Sturmian bounds for BeHe₄H₃¹⁴⁺ as a piece of the simple cubic lattice

Nuclei 1–8, of charges 2, 4, 2, 2, 1, 1, 2, 1, are fixed at (0,0,1), (0,1,1), (0,2,1), (1,0,1), (1,1,0), (1,1,1), (1,2,1) and (2,1,1), in units of 0.6. An electron in ℝ³, at distances r₁, …, r₈ from them, has H = −½Δ − 2/r₁ − 4/r₂ − 2/r₃ − 2/r₄ − 1/r₅ − 1/r₆ − 2/r₇ − 1/r₈ in atomic units. We enclose its ground energy E.

Bounds are rounded outwards (lower ones down, upper ones up), and the ratios Mv/v up for E's lower bound and down for its upper one. Gaps and percentages of −E come from the printed bounds.

The point group Cs makes the sites within {1,3} and {4,7} equivalent. The table gives the distances Rᵢⱼ, the potential of the other charges Zⱼ, and ⟨H⟩ (rounded up) in each nucleus's own 1s orbital. Distances, overlaps and matrices are shown rounded, but used unrounded.
site | to 1 | to 2 | to 3 | to 4 | to 5 | to 6 | to 7 | to 8 | Σ Zⱼ/Rᵢⱼ | 1s energy
1 | 0 | 0.6 | 1.2 | 0.6 | 1.04 | 0.849 | 1.34 | 1.34 | 16.0 | −15.8
2 | 0.6 | 0 | 0.6 | 0.849 | 0.849 | 0.6 | 0.849 | 1.2 | 15.1 | −22.7
4 | 0.6 | 0.849 | 1.34 | 0 | 0.849 | 0.6 | 1.2 | 0.849 | 15.2 | −15.5
5 | 1.04 | 0.849 | 1.04 | 0.849 | 0 | 0.6 | 0.849 | 0.849 | 16.1 | −11.2
6 | 0.849 | 0.6 | 0.849 | 0.6 | 0.6 | 0 | 0.6 | 0.6 | 21.4 | −12.2
8 | 1.34 | 1.2 | 1.34 | 0.849 | 0.849 | 0.6 | 0.849 | 0 | 13.9 | −10.4
Site 2 gives E ≤ −22.7, and merging all 15 units of charge gives E ≥ −112.5.

In the inner product of −½Δ + k²/2, k/rᵢ = Σₙ Pᵢₙ/n, where Pᵢₙ projects on the n² Sturmians of shell n about site i (hydrogen orbitals, all with exponent k). So H ≥ −k²/2 exactly when K = Σ ZᵢPᵢₙ/n is at most k (Birman–Schwinger). Past shell N, replacing 1/n by 1/(N+1) raises K and gives a lower bound on E, while replacing it by 0 gives an upper bound. As Σₙ Pᵢₙ = 1, either leaves a finite matrix.

For N = 1, K ≤ 7.5 + ½Σ ZᵢPᵢ₁, and that sum's nonzero eigenvalues are those of Mᵢⱼ = S(Rᵢⱼ)Zⱼ, with the overlap S(R) = (1+kR)e^(−kR). For a positive v, the top one lies between the least and greatest (Mv)ᵢ/vᵢ (Collatz–Wielandt). At k = 9.6, S(0.6) = 0.021, S(0.849) = 0.0027, S(1.04) = 0.00051 and the rest are under 0.0005. Here are M, with its columns summed over equivalent sites, and a v:
M | 1,3 | 2 | 4,7 | 5 | 6 | 8 | v | Mv/v
1 | 2.000 | 0.085 | 0.043 | 0.001 | 0.003 | <0.001 | 1 | 2.132
2 | 0.085 | 4 | 0.011 | 0.003 | 0.021 | <0.001 | 1 | 4.120
4 | 0.043 | 0.011 | 2.000 | 0.003 | 0.021 | 0.003 | 1 | 2.081
5 | 0.002 | 0.011 | 0.011 | 1 | 0.021 | 0.003 | 1 | 1.048
6 | 0.011 | 0.085 | 0.085 | 0.021 | 1 | 0.021 | 1 | 1.224
8 | <0.001 | <0.001 | 0.011 | 0.003 | 0.021 | 1 | 1 | 1.036
So K ≤ 7.5 + 4.120/2 ≤ 9.6, and E ≥ −46.08.
For the upper bound, K ≥ Σ ZᵢPᵢ₁. At k = 4.6, S(0.6) = 0.238, S(0.849) = 0.099, S(1.04) = 0.049, S(1.2) = 0.026 and S(1.34) = 0.015. Here are M, with its columns summed over equivalent sites, and a v:
M | 1,3 | 2 | 4,7 | 5 | 6 | 8 | v | Mv/v
1 | 2.052 | 0.952 | 0.506 | 0.049 | 0.099 | 0.015 | 8 | 4.735
2 | 0.952 | 4 | 0.396 | 0.099 | 0.238 | 0.026 | 19 | 4.609
4 | 0.506 | 0.396 | 2.052 | 0.099 | 0.238 | 0.099 | 5 | 4.777
5 | 0.194 | 0.396 | 0.396 | 1 | 0.238 | 0.099 | 3 | 5.271
6 | 0.396 | 0.952 | 0.952 | 0.238 | 1 | 0.238 | 7 | 4.851
8 | 0.060 | 0.104 | 0.396 | 0.099 | 0.238 | 1 | 1 | 7.405
So K reaches 4.609 ≥ 4.6, and E ≤ −10.58.

More shells, with k tuned, give these bounds in interval arithmetic. Only functions invariant under Cs are needed, as the ground state is positive.
N | functions | tail 15/(N+1) | lower | upper | gap/(−E) | time
1 | 6 | 15/2 | −45.2 | −10.7 | 148% | 30 ms
2 | 26 | 5 | −30.0 | −15.3 | 63% | 20 ms
3 | 68 | 15/4 | −25.4 | −19.4 | 26% | 30 ms
4 | 140 | 3 | −24.2 | −21.8 | 10% | 50 ms
6 | 406 | 15/7 | −23.62 | −23.03 | 2.5% | 0.1 s
8 | 888 | 5/3 | −23.50 | −23.23 | 1.2% | 0.7 s
10 | 1650 | 15/11 | −23.45 | −23.30 | 0.64% | 2.5 s
From N = 6 to 10 the gap falls like N^−2.7. The upper bound passes site 2's −22.7 by N = 6. An uncertified Ritz calculation in 434 Gaussians gives −23.40.

A cut only misprices the weight beyond it. Here, uncertified, are the N = 10 trial state's weights ⟨Pᵢₙ⟩ in percent, the Gaussians' ⟨1/rᵢ⟩ = −∂E/∂Zᵢ, and the same derivative of the N = 2 lower bound.
site | n=1 | 2 | 3 | 4 | 5 | 6 | 7 | n>7 | ⟨1/rᵢ⟩ | at N=2
1 | 5.8 | 21.5 | 36.8 | 23.8 | 6.2 | 2.1 | 1.0 | 2.8 | 1.67 | 2.57
2 | 68.8 | 24.7 | 5.5 | 0.7 | 0.1 | 0.1 | <0.1 | 0.1 | 3.87 | 7.21
4 | 2.1 | 10.0 | 26.1 | 31.9 | 16.3 | 5.0 | 2.7 | 5.9 | 1.30 | 2.44
5 | 1.2 | 8.8 | 27.6 | 34.8 | 15.0 | 4.1 | 2.7 | 5.8 | 1.27 | 2.44
6 | 9.2 | 30.0 | 37.3 | 14.8 | 3.2 | 1.8 | 0.9 | 2.8 | 1.89 | 2.55
8 | 0.1 | 1.6 | 8.2 | 21.3 | 28.6 | 18.9 | 7.0 | 14.3 | 0.916 | 2.42
So ⟨−½Δ⟩ ≈ −23.40 + 4×1.67 + 4×3.87 + 4×1.30 + 1.27 + 1.89 + 0.916 ≈ 8.0. Cutting only some sites from 8 shells to 2 drops the lower bound from −23.50 to −25.37 for {4,7} (8.0% of −E), −24.47 for {1,3} (4.2%), −24.16 for {8} (2.8%), −23.89 for {5} (1.7%), −23.66 for {6} (0.69%) and −23.52 for {2} (0.086%).

Changing the charge of {5}, at N = 8:
charge | E
0.25 | [−22.55, −22.29]
0.5 | [−22.86, −22.60]
0.75 | [−23.18, −22.92]
1 | [−23.50, −23.23]
1.25 | [−23.82, −23.55]
1.5 | [−24.14, −23.87]
E is concave in it, with slope −⟨1/r₅⟩. So the chords from 1 to 0.25 and 1.5 prove 0.90 ≤ ⟨1/r₅⟩ ≤ 1.82.